Quantum Max Cut on a ring of 7 with one edge capped, with weights

On 8 qubits, hᵢⱼ = (1 − SWAPᵢⱼ)/2 projects on a singlet. Bound the top eigenvalue λ of Σ w hᵢⱼ over the 9 edges:
w = 3 on 6–7
w = 2 on 1–2, 1–8, 2–3, 3–4, 4–5
w = 1 on 1–7, 2–8, 5–6

Bounds are rounded outwards (lower ones down, upper ones up). Percentages come from the printed bounds, and the share of λ that the matching achieves is rounded down.

Any state's score bounds λ from below. A maximum cut, {1,3,5,7} | {2,4,6,8}, misses 1–7, 2–8, and scores 14/2 as a product state. Singlets on the matching 1–8, 2–3, 4–5, 6–7 leave 1/4 on the other edges, and score 9 + 7/4 = 10.75.

From above, a star of d edges has Σh ≤ (d+1)/2, so the positive parts of 2⟨h⟩ − 1 form a fractional matching. Its dual, yᵢ + yⱼ ≥ w with y = 3 on {6}, 3/2 on {1,3,5} and 1/2 on {2,4,8} (0 elsewhere), gives λ ≤ (16 + 9)/2 = 12.5.

Squares of Hermitian operators are nonnegative, and expand by h² = h and {hᵢⱼ, hᵢₖ} = (hᵢⱼ + hᵢₖ − hⱼₖ)/2.
  (5 − 2h₁₂ − h₁₇ − 4h₁₈)² = 25 − 11h₁₂ − 6h₁₇ − 18h₁₈ − h₂₇ − 4h₂₈ − 2h₇₈, weight 18
  (6 − 3h₁₂ − 5h₂₃)² = 36 − 19.5h₁₂ − 27.5h₂₃ − 7.5h₁₃, weight 6
  (7 − 6h₂₃ − 3h₃₄)² = 49 − 39h₂₃ − 24h₃₄ − 9h₂₄, weight 9
  (5 − 2h₃₄ − 4h₄₅)² = 25 − 12h₃₄ − 20h₄₅ − 4h₃₅, weight 25
  (8 − 3h₅₆ − 7h₆₇)² = 64 − 28.5h₅₆ − 52.5h₆₇ − 10.5h₅₇, weight 9
  (6 − 2h₁₇ − 5h₆₇)² = 36 − 15h₁₇ − 30h₆₇ − 5h₁₆, weight 10
  (3 − 2(h₁₂ + h₁₈ + h₂₈))² = 9 − 6(h₁₂ + h₁₈ + h₂₈), weight 32
The weighted sum is ≥ 0, with constant 18×25 + 6×36 + 9×49 + 25×25 + 9×64 + 10×36 + 32×9 = 2956. Dropping non-edges, each coefficient of −h should reach 258w:
  1–2: 18×11 + 6×19.5 + 32×6 = 507, short by 9
  1–7: 18×6 + 10×15 = 258
  1–8: 18×18 + 32×6 = 516
  2–3: 6×27.5 + 9×39 = 516
  2–8: 18×4 + 32×6 = 264
  3–4: 9×24 + 25×12 = 516
  4–5: 25×20 = 500, short by 16
  5–6: 9×28.5 = 256.5, short by 1.5
  6–7: 9×52.5 + 10×30 = 772.5, short by 1.5
Since h ≤ 1, λ ≤ (2956 + 28)/258 < 11.5659.

Diagonalization certifies 11.13708 ≤ λ ≤ 11.13709. Measured from the lower end, the stars are 12% off and these squares 3.9%. At level k of a hierarchy, a semidefinite program finds the best sum of squares of degree-k polynomials in Paulis or swaps:
  Pauli level 1 (28 moments): λ ≤ 13.8890, 25% off
  swap level 1 (238 moments): λ ≤ 11.1624, 0.23% off
  Pauli level 2 (238 moments, 0.1 s): λ ≤ 11.13771, 0.0057% off
  swap level 1 plus products of two edges (468 moments, 0.2 s): λ ≤ 11.13709, <0.001% off

Uncertified ⟨h⟩ at swap level 1 (in brackets, the top eigenstate): 0.44 (0.41) on 1–2, 0.35 (0.32) on 1–7, 0.94 (0.96) on 1–8, 0.90 (0.91) on 2–3, 0.12 (0.12) on 2–8, 0.51 (0.51) on 3–4, 0.92 (0.92) on 4–5, 0.35 (0.33) on 5–6, 0.98 (0.98) on 6–7. The relaxation puts 7.517 on the 21 pairs within {1…7}, where a total spin ≥ 1/2 allows (7 − 1)(7 + 3)/8 = 7.5. That constraint alone gives 11.1554, closing 28% of the gap.

Total spin 4 scores 0. For each lower total spin S, the top eigenvalue, and its bound from swap level 1 with ⟨hS²⟩ = S(S+1)⟨h⟩ imposed:
  S = 3, irrep [7,1], dimension 8 − 1 = 7: 4.022; bound 4.081
  S = 2, irrep [6,2], dimension 28 − 8 = 20: 7.487; bound 7.825
  S = 1, irrep [5,3], dimension 56 − 28 = 28: 10.137; bound 10.331
  S = 0, irrep [4,4], dimension 70 − 56 = 14: 11.137; bound 11.146
Only S = 0 has a bound reaching λ.

By the printed squares alone, the matching achieves 10.75/11.5659 ≥ 92.9% of λ.